Heat-bath dynamics of the ferromagnetic Ising chain in a field

Each site of an infinite chain has a spin + or −. A configuration's weight has a factor 4 for each pair of equal neighbours and 4 for each + spin. At rate 1 each site is redrawn given all the others. Bound the generator's gap Δ in equilibrium.

All bounds are rounded outwards (lower ones down, upper ones up). The percentage width comes from the printed bounds, as does the percentage after “at least”, which is rounded down.

Minus the generator is H = Σhᵢ, with projectors hᵢ = 1 − (conditional average over site i). In each context, with a dot for that site, the odds of +:− are
64:1 in +·+
4:1 in +·− −·+
1:4 in −·−

Path coupling gives Δ ≥ κ if a one-site difference between two copies always heals faster, by κ, than it spreads. It spreads to a neighbour at the difference of that neighbour's two flip rates. The worst contexts, one for each net rate:
context | healing rate | spreading rates at offsets −1,1 | net
++·++ | 1 | 12/65, 12/65 | 41/65
++·+− | 1 | 12/65, 3/5 | 14/65
−+·+− | 1 | 3/5, 3/5 | −1/5
So it fails.

H² is H plus anticommutators, and only nearby ones can be negative. They obey {hᵢ,hⱼ} ≥ −c(hᵢ + hⱼ), with c the largest canonical correlation below 1 between the two sites, given the rest. The leading cases, one for each nonzero value:
context | joint weights | c²
+··+ | [[256,4], [4,1]] | 240²/(260·5·260·5) = 0.0341
+··− | [[64,16], [1,4]] | 240²/(80·5·65·20) = 36/325
−··− | [[4,1], [1,4]] | 15²/(5·5·5·5) = 9/25
So c ≤ 3/5: H² ≥ (1 − 2c)H has coefficient −1/5 and fails.

The transfer matrix on +, − is [[16,1], [4,4]]. From x² − 20x + 60 = 0 its top eigenvalue is 10 + 2√10, with left vector (1, 0.08114) and right (1, 0.3246). Unrounded, these give P(++) = 0.95497, P(+−) = 0.01937, P(−+) = 0.01937, P(−−) = 0.00629.

Upper bounds. A test function Σₓe^(ikx)uₓ gives Δ ≤ f/S, its Dirichlet form over its variance, per site. Below, [w] is 1 where the string w occurs and 0 elsewhere. For u = spin at k = 0, f sums probability × rate × |change|² over one direction of each move that contributes: +(−→+)+ 0.01462 × 64/65 × 4; +(−→+)− 0.004747 × 4/5 × 4; −(−→+)+ 0.004747 × 4/5 × 4; −(−→+)− 0.001541 × 1/5 × 4. S is the Fourier sum of the covariances at all distances, and both come from unrounded values. The best few distinct bounds from each length of string, with k the best multiple of π/2 or π/3 for each u:
u | mean | covariance at distance 0, 1, … | k | S | f | Δ ≤
spin | 0.949 | 0.100, 0.0225, 0.00507 | 0 | 0.158 | 0.0892 | 0.565
[++] | 0.955 | 0.0430, 0.0240, 0.00541 | 0 | 0.105 | 0.0652 | 0.621
[+−] | 0.0194 | 0.0190, −0.000375, −0.0000845 | 0 | 0.01803 | 0.01471 | 0.816
[+++] | 0.936 | 0.0599, 0.0413, 0.0231 | 0 | 0.2021 | 0.1342 | 0.665
[++−] | 0.0190 | 0.0186, −0.000360, −0.000360 | 0 | 0.01697 | 0.01399 | 0.825
[++++] | 0.917 | 0.0758, 0.0576, 0.0397, 0.0222 | 0 | 0.3275 | 0.2270 | 0.694
Optimizing u on 2, 3, 4, 7, 9 sites (2, 4, 8, 64, 256 parameters, 0.5 s) gives Δ ≤ 0.561, 0.5503, 0.5475, 0.54661, 0.54660 at k = 0.

Lower bounds. Let εₘ be the least nonzero level of m consecutive terms with the worst fixed boundary. Terms more than 1 apart commute, so their products are ≥ 0, and ‖h‖ ≤ 1. Squaring the block and adding its translates, as Knabe did, then gives Δ ≥ (mεₘ − 1)/(m − 1). Gosset and Mozgunov's weights j(m + 1 − j) on the terms give (75/77)(ε₈ − 1/15) at m = 8. A semidefinite program also finds a γ for which H² − γH splits into positive m-term pieces and positive distant products, so Δ ≥ γ.
m | largest matrix | εₘ ≥ | that boundary | Knabe | Gosset–Mozgunov | unknowns in the program | γ | seconds
2 | 4 | 2/5 | −…− | none | none | 4 | 0.126 | 0.02
3 | 8 | 0.3225 | −…− | none | 1/32 | 24 | 0.360 | 0.02
4 | 16 | 0.3364 | −…− | 0.1152 | 0.162 | 112 | 0.498 | 0.04
5 | 32 | 0.3721 | −…− | 0.215 | 0.250 | 480 | 0.5410 | 0.1
6 | 64 | 0.4083 | −…− | 0.289 | 0.312 | 1984 | 0.54581 | 2
7 | 128 | 0.4361 | −…− | 0.342 | 0.352 | 8064 | 0.54643 | 87
8 | 256 | 0.4533 | −…− | 0.3752 | 0.376 | – | not run | 0.1

So 0.54643 ≤ Δ ≤ 0.54660, a width of 0.031% of the upper bound. The level ε₈ ≤ 0.4534, with 6, 15, 16, 13, 13, 16, 15, 6% of its energy on successive terms, lies at least 17% below Δ: the ends put it inside the bulk gap.